Ground state of 12 particles with the logarithmic repulsion −ln r on an open cylinder

12 identical classical particles lie on the cylinder ρ = 1, 0 ≤ z ≤ 8 (ρ is the distance from the z axis). Each of the 66 pairs adds v = −ln r, with r the straight-line distance. Enclose the lowest energy E₀ over all configurations.

Bounds are rounded outwards (lower ones down, upper ones up). Gaps come from the printed bounds.

The tangent in r² at r = 6.09 gives v ≥ −1.3067 − 0.013482r² (rounded outwards). All points lie in a ball of squared radius 17, so Σ_pairs r² ≤ 2448, and E₀ ≥ −119.3. A regular 12-gon at ρ = 1 has the distances 0.518, 1, 1.414, 1.732, 1.932, 2. Unrounded, they give v = 0.658, 0, −0.347, −0.549, −0.658, −0.693, so E₀ ≤ −14.9.

The best of 600 numerical descents (point group C2h), with its particles grouped by place on the meridian, and with distances and energies from the unrounded positions:
particles | ρ | z | azimuths φ (°) | nearest r | Σv within
5 | 1 | 0 | 0 72 144 215 287 | 1.17 to 1.18 | −4.02
1 | 1 | 3.649 | 324 | 2.119 | 0
1 | 1 | 4.351 | 144 | 2.119 | 0
5 | 1 | 8 | 35 107 180 252 324 | 1.17 to 1.18 | −4.02
Pairs between rows add −6.81 (1 with 2), −7.60 (1 with 3), −52.37 (1 with 4), −0.75 (2 with 3), −7.60 (2 with 4), −6.81 (3 with 4). The total, verified and rounded up, gives E₀ ≤ −89.98.

Let K(x, x′) = Σ_m K_m(s, s′) cos m(φ − φ′), s being the place on the meridian. If each K_m is a positive semidefinite form in a few functions of s, then Σ_ij K, with i = j included, is a sum of squares. Subtracting it and sharing the one-body terms among the pairs gives E₀ ≥ 66 min [v − 2K(x, x′) + W(x) + W(x′)] with W = −K(x, x)/11. With functions adapted to the trial configuration above, a semidefinite program picks K at sampled positions, and the minimum is then bounded rigorously on small cells that cover all positions. Its dual, the relaxed optimum, is a pair distribution that no configuration need have. The table gives its (uncertified) particle count and mean z in zones cut midway between the rows above. Gaps are relative to 12a|v′(a)| = 12.0, with a = 1.17 the median nearest distance.
functions for m = 0, 1, … | relaxed optimum | lower bound | gap | seconds
5 2 | 5.13 at 0.04, 1.19 at 3.93, 0.55 at 4.18, 5.13 at 7.96 | −95.44 | 46% | 4.6
7 4 | 4.69 at ≈0, 1.48 at 3.14, 1.14 at 5.13, 4.69 at 8 | −91.40 | 12% | 7.7
9 7 4 | 4.58 at ≈0, 1.42 at 2.96, 1.43 at 5.04, 4.57 at 8 | −90.45 | 3.9% | 5.1
12 10 9 6 | 4.6 at ≈0, 1.41 at 3.03, 1.39 at 4.99, 4.6 at 8 | −90.22 | 2.0% | 7.2
13 12 12 12 9 6 | 4.6 at ≈0, 1.41 at 3.03, 1.39 at 4.99, 4.6 at 8 | −90.22 | 2.0% | 10

A harmonic costs nothing on a thin ring where its own sum vanishes. On the trial's first row of 5, the unrounded angles give Σ_ij cos m(φ − φ′) = 0.0005, 0.0001, 0.0003, 0.01, 24.97 for m = 1 to 5. Of the best kernel's gap of 0.24 (with shares from unrounded values), 79% is the trial's Σ_ij K, led by m = 0 (78%). Passing from sampled positions to whole cells loses 1%, and the rest is pairs above the minimum.

The number n of particles with 1.75 < z < 6.25 is 2 in the trial and 2.8 in the best kernel's relaxed optimum. Once n is fixed, pairs with two, one or no particles there can have separate minima. For n = 2 a new kernel gives 1 × (−1.51593) + 20 × (−1.3662) + 45 × (−1.36199) ≥ −90.13. One more kernel is made for n = 0 to 1 together and one for n = 3 to 12 together (26 s in all), and each n takes the best bound from any kernel, the earlier ones included:
n | E, at least
0 | −89.36
1 | −89.94
2 | −90.13
3 | −90.21
4 | −90.08
5 to 12 | −89.93
Bounds above −89.98 rule out all but n = 2 to 4 for a ground state. In all, −90.21 ≤ E₀ ≤ −89.98, a gap of 1.9% against the tangent's 244%.